Random springs in a harmonic breathing pyrochlore lattice: the zero-point energy

Atoms of mass 1 on the infinite breathing pyrochlore lattice (up and down tetrahedra share corners) have one displacement x each. A site has 3 up bonds and 3 down bonds. A bond costs ½K(x_i − x_j)², with K = 1 (up) and 2 (down), and each site has a tether x². Independently, with probability 1/4, each up bond has its stiffness multiplied by 1/4.
Bound the quantum ground-state energy per atom, e, with ħ = 1.

Bounds and ranges, including those in percent, are rounded outwards (lower ends down, upper ends up). Gaps and other percentages come from the printed bounds.

Let ξ = 1 or 1/4 be the factor on an up bond's stiffness, so that ξ_k = ⟨ξᵏ⟩ = 13/16, 49/64, 193/256, 769/1024. With D the force-constant matrix in mass-weighted coordinates, e = ½ tr √D per atom. This is 1.624370 to 1.624371 if every ξ = 1, and 1.436102 to 1.436103 if every ξ = 1/4. It is jointly concave in the ξ's and, as a trace norm, jointly convex in their square roots. By Jensen's inequality, the uniform crystal with ξ = 13/16 gives e ≤ 1.5807, and that with ξ = 49/64 = ⟨√ξ⟩² gives e ≥ 1.5693. Raising one ξ lowers D^(−1/2), and with it the slope of e in any other, so e is also concave in the probability. Two pure domains thus give e ≥ 3/4 × 1.624370 + 1/4 × 1.436102 ≥ 1.5773.

At most μ₀ = 1 mode per atom can have ω > 0. The moments μ_k = tr Dᵏ per atom are sums over closed walks on the springs. Staying on one has the weight K(1/m_i + 1/m_j), and stepping to another at the same atom ±K/m (a tether is a spring with one end fixed). Using one up bond j times brings a factor ξ_j:
μ₁ = 8 + 3ξ₁ = 167/16
μ₂ = 76 + 48ξ₁ + 6ξ₂ + 6ξ₁² = 15815/128
μ₃ = 752 + 684ξ₁ + 144ξ₂ + 144ξ₁² + 12ξ₃ + 36ξ₁ξ₂ = 395393/256
μ₄ = 7504 + 9024ξ₁ + 2592ξ₂ + 2808ξ₁² + 384ξ₃ + 1152ξ₁ξ₂ + 24ξ₄ + 96ξ₁ξ₃ + 54ξ₂² + 36ξ₁²ξ₂ − 18ξ₁⁴ ≈ 19799.18

Now 2e sums ω over the modes, and μ_k sums ω²ᵏ. By Hölder's inequality, e ≤ ½√(μ₀μ₁) ≤ 1.6154 and e ≥ ½√(μ₁³/μ₂) ≥ 1.5168. Polynomials that are nonnegative for ω ≥ 0 and have no odd power beyond ω, summed over the modes, do better:
(ω − 3)⁴(ω² + 12ω + 45) = ω⁶ − 45ω⁴ + 1215ω² − 3888ω + 3645 ≥ 0, so 7776e ≤ 3645μ₀ + 1215μ₁ − 45μ₂ + μ₃, or e ≤ 1.5833.
ω(ω − 3)²(ω − 4)²(61ω³ + 854ω² + 4309ω + 8232) = 61ω⁸ − 3194ω⁶ + 64621ω⁴ − 762480ω² + 1185408ω ≥ 0, so 2370816e ≥ 762480μ₁ − 64621μ₂ + 3194μ₃ − 61μ₄, or e ≥ 1.5604.

Such polynomials with n double roots need the moments up to μ_2n, and the best roots are Gauss nodes. The moments are exact, from an expansion in the fluctuations of ξ with the listed number of terms.
n | μ_2n/μ_(2n−1) | terms | e ≥ | e ≤ | gap/upper bound | seconds from n − 1 to n
2 | 12.8 | 88 | 1.5715 | 1.5805 | 0.57% | 0.003
3 | 13.1 | 599 | 1.57851 | 1.57936 | 0.054% | 0.005
4 | 13.3 | 3704 | 1.579070 | 1.579249 | 0.011% | 0.02
5 | 13.4 | 22917 | 1.579217 | 1.579238 | 0.0013% | 0.1
6 | 13.5 | 138204 | 1.579231 | 1.579236 | 0.00032% | 0.7
In all, 1.579231 ≤ e ≤ 1.579236.

The random mixture lies 0.122% to 0.123% above two pure domains. At other probabilities, with n = 6:
probability | μ₁ | μ₂ | e ≥ | e ≤ | excess over domains
0.1 | 10.775 | 130.97125 | 1.606456 | 1.606460 | 0.056% to 0.058%
0.5 | 9.875 | 111.53125 | 1.532864 | 1.532870 | 0.171% to 0.173%
0.75 | 9.3125 | 99.930 | 1.485186 | 1.485190 | 0.135% to 0.137%
0.9 | 8.975 | 93.17125 | 1.455910 | 1.455913 | 0.067% to 0.068%